Lehmann's and Ritz's bounds from two functions for a quadratic-plus-quartic potential on the half-line

A particle on the half-line x > 0, with ψ(0) = 0, has H = −d²/dx² + V with V = x⁴/20 + x²/2 (ħ²/2m = 1). E₀ < E₁ < … are its levels. Enclose E₀ and E₁ with 2 × 2 matrices.

Bounds, including those on roots, are rounded outwards (lower ones down, upper ones up). Percentage gaps come from the rounded numbers as printed.

Writing ψ = xf(x) makes f a radial function in 3 dimensions, with ∇²f = f″ + 2f′/x and weight x².

The harmonic potential V₀ = x² has levels eₙ = 4n + 3. Since
  V − V₀ + 5/4 = x⁴/20 − x²/2 + 5/4 = (1/20)(x² − 5)² ≥ 0
min–max gives E₂ ≥ 11 − 5/4 = 39/4.

Put K = H − 39/4, and take χ₁ = φ = e^(−x²/2) and χ₂ = x²φ. Then Kχ₁ = (x⁴/20 − x²/2 − 27/4)φ and Kχ₂ = (x⁶/20 − x⁴/2 − 11x²/4 − 6)φ. Averaging over the normalized φ², ⟨xⁿ⁺²⟩/⟨xⁿ⟩ = (n + 3)/2, so ⟨x²⟩ = 3/2, ⟨x⁴⟩ = 15/4, ⟨x⁶⟩ = 105/8, ⟨x⁸⟩ = 945/16, ⟨x¹⁰⟩ = 10395/32 and ⟨x¹²⟩ = 135135/64. Then
  A₁₁ = (χ₁, Kχ₁) = ⟨x⁴/20 − x²/2 − 27/4⟩ = 3/16 − 3/4 − 27/4 = −117/16
  A₁₂ = (χ₁, Kχ₂) = ⟨x⁶/20 − x⁴/2 − 11x²/4 − 6⟩ = 21/32 − 15/8 − 33/8 − 6 = −363/32
  A₂₂ = (χ₂, Kχ₂) = ⟨x⁸/20 − x⁶/2 − 11x⁴/4 − 6x²⟩ = 189/64 − 105/16 − 165/16 − 9 = −1467/64
  B₁₁ = (Kχ₁, Kχ₁) = ⟨x⁸/400 − x⁶/20 − 17x⁴/40 + 27x²/4 + 729/16⟩ = 189/1280 − 21/32 − 51/32 + 81/8 + 729/16 = 68589/1280
  B₁₂ = (Kχ₁, Kχ₂) = ⟨x¹⁰/400 − x⁸/20 − 9x⁶/40 + 89x⁴/20 + 345x²/16 + 81/2⟩ = 2079/2560 − 189/64 − 189/64 + 267/16 + 1035/32 + 81/2 = 216159/2560
  B₂₂ = (Kχ₂, Kχ₂) = ⟨x¹²/400 − x¹⁰/20 − x⁸/40 + 43x⁶/20 + 217x⁴/16 + 33x² + 36⟩ = 27027/5120 − 2079/128 − 189/128 + 903/32 + 3255/64 + 99/2 + 36 = 778947/5120
and the overlaps are S = [[1, 3/2], [3/2, 15/4]]. A is negative definite, with determinant 19935/512.

Write E = 39/4 − s. Ritz's det(A + sS) = 0 is 256s² − 2784s + 6645 = 0, with roots of at least 7.33733 and 3.53766. Lehmann's det(B + sA) = 0 is 14176000s² − 154779680s + 372360139 = 0, with roots of at most 7.33967 and 3.57877. The latter is Ritz's method for 1/K on the vectors Kχ, and gives lower bounds on E₀ and E₁, since K has no third negative level.

So 2.41033 ≤ E₀ ≤ 2.41267 and 6.17123 ≤ E₁ ≤ 6.21234, gaps of 0.062% and 1.1% of the numerical spacing. The uncertified numerical values are 2.410620 and 6.193504.